Free energy of polydisperse hard rods on the square lattice

Each edge of the infinite square lattice is empty (0) or carries a bond (1). A vertex has Boltzmann weight 2 with no bond; 1 with one bond; 3 with two bonds in line; and is otherwise forbidden. Bound κ = lim Z^(1/N), where Z sums these weights on a rectangle of N vertices, with the outgoing edges free. The free energy per vertex is −kT ln κ.

Bounds are rounded outwards (lower ones down, upper ones up). Gaps and percentages come from the printed numbers.

Let λₙ and μₙ be the growth factors of Z per row on an open strip and on a cylinder, with rows of n vertices. Building Z column by column instead uses a matrix S that is symmetric, because the weights are mirror symmetric. Rayleigh's principle for S, with half of a strip as trial vector, gives κ^(n−m) ≥ λₙ/λₘ for even m < n, and tr Sⁿ gives κⁿ ≤ μₙ for even n (Calkin–Wilf).

Each growth factor is the top eigenvalue of a transfer matrix T, in which a row stands for the n edges that lead to the next. Rows equivalent under spatial symmetry form one class. Entry (i, j) sums the weights of all rows of class j that can follow one of class i. Rows that are forbidden, or that nothing can follow, are left out.

With no vertices a row is one free edge, so λ₀ = 2.
Strip of 1, on 0, 1: T = [7 1; 1 3], so λ₁ = 5 + √5 ≈ 7.2361.
Strip of 2, on 00, 01, 11: T = [25 6 1; 3 10 3; 1 6 9] has the characteristic factor x³ − 44x² + 528x − 1664, so λ₂ ≈ 26.370.
Cylinder of 2, joined both ways round, on 00, 01, 11: T = [15 4 1; 2 7 3; 1 6 9] has the characteristic factor x³ − 31x² + 276x − 620, so μ₂ ≈ 16.686.
Strip of 3, on 000, 001, 010, 011, 101, 111: T = [90 20 9 6 2 1; 10 32 3 10 6 3; 9 6 27 18 1 3; 3 10 9 30 3 9; 2 12 1 6 18 9; 1 6 3 18 9 27] maps (28, 5, 5, 3, 2, 2) to (2689, 503, 479, 293, 193, 199), so 479/5 ≤ λ₃ ≤ 503/5. Numerically, λ₃ ≈ 96.358.
Cylinder of 3, on 000, 001, 011, 111: T = [50 15 6 1; 5 19 13 3; 2 13 24 9; 1 9 27 27] maps (12, 3, 3, 4) to (667, 168, 171, 228), so 667/12 ≤ μ₃ ≤ 228/4. Numerically, μ₃ ≈ 55.943.
Strip of 4, on 0000, 0001, 0010, 0011, 0101, 0110, 0111, 1001, 1011, 1111: T = [325 70 60 20 12 9 6 5 4 1; 35 110 16 32 20 3 10 15 12 3; 30 16 99 33 21 27 18 2 7 3; 10 32 33 91 15 9 30 6 21 9; 6 20 21 15 55 9 30 6 21 9; 9 6 54 18 18 81 54 1 6 9; 3 10 18 30 30 27 90 3 18 27; 5 30 4 12 12 1 6 45 36 9; 2 12 7 21 21 3 18 18 63 27; 1 6 6 18 18 9 54 9 54 81], so λ₄ ≈ 352.47.
Cylinder of 4, on 0000, 0001, 0011, 0101, 0111, 1111: T = [175 60 20 8 8 1; 15 59 34 14 19 3; 5 34 58 12 42 9; 4 28 24 37 42 9; 2 19 42 21 81 27; 1 12 36 18 108 81] maps (46, 10, 9, 8, 11, 16) to (8998, 1955, 1794, 1582, 2151, 3118), so 3118/16 ≤ μ₄ ≤ 1794/9. Numerically, μ₄ ≈ 195.95.

Each eigenvalue lies between a Rayleigh quotient and the largest ratio (Tv)ᵢ/vᵢ of a positive vector (Collatz–Wielandt), and what follows uses those enclosures unrounded, or the exact values. The table skips some odd n, takes the best m, and gives the least gap so far in ln κ over the estimated entropy, Δ ≈ 0.62 per vertex.
n | m | κ ≥ | κ ≤ | gap/Δ | time
1 | 0 | 3.6180 | – | – | <0.01 s
2 | 0 | 3.6311 | 4.0849 | 19% | <0.01 s
3 | 2 | 3.6540 | – | 18% | <0.01 s
4 | 2 | 3.6559 | 3.7415 | 3.7% | <0.01 s
5 | 4 | 3.6596 | – | 3.6% | <0.01 s
6 | 4 | 3.6601 | 3.6916 | 1.4% | <0.01 s
8 | 6 | 3.6610 | 3.6773 | 0.72% | <0.01 s
10 | 8 | 3.6613 | 3.6713 | 0.44% | 0.01 s
12 | 10 | 3.6614 | 3.6682 | 0.30% | 0.04 s
14 | 12 | 3.6614 | 3.6663 | 0.22% | 0.2 s
16 | 14 | 3.6614 | 3.6652 | 0.17% | 0.6 s

Altogether 1.29784 ≤ ln κ ≤ 1.29889. Averaging each vertex weight independently, like Pauling, gives κ ≈ 4 × 12/16 = 3.0000, whose logarithm lies 32% of Δ below the lower bound.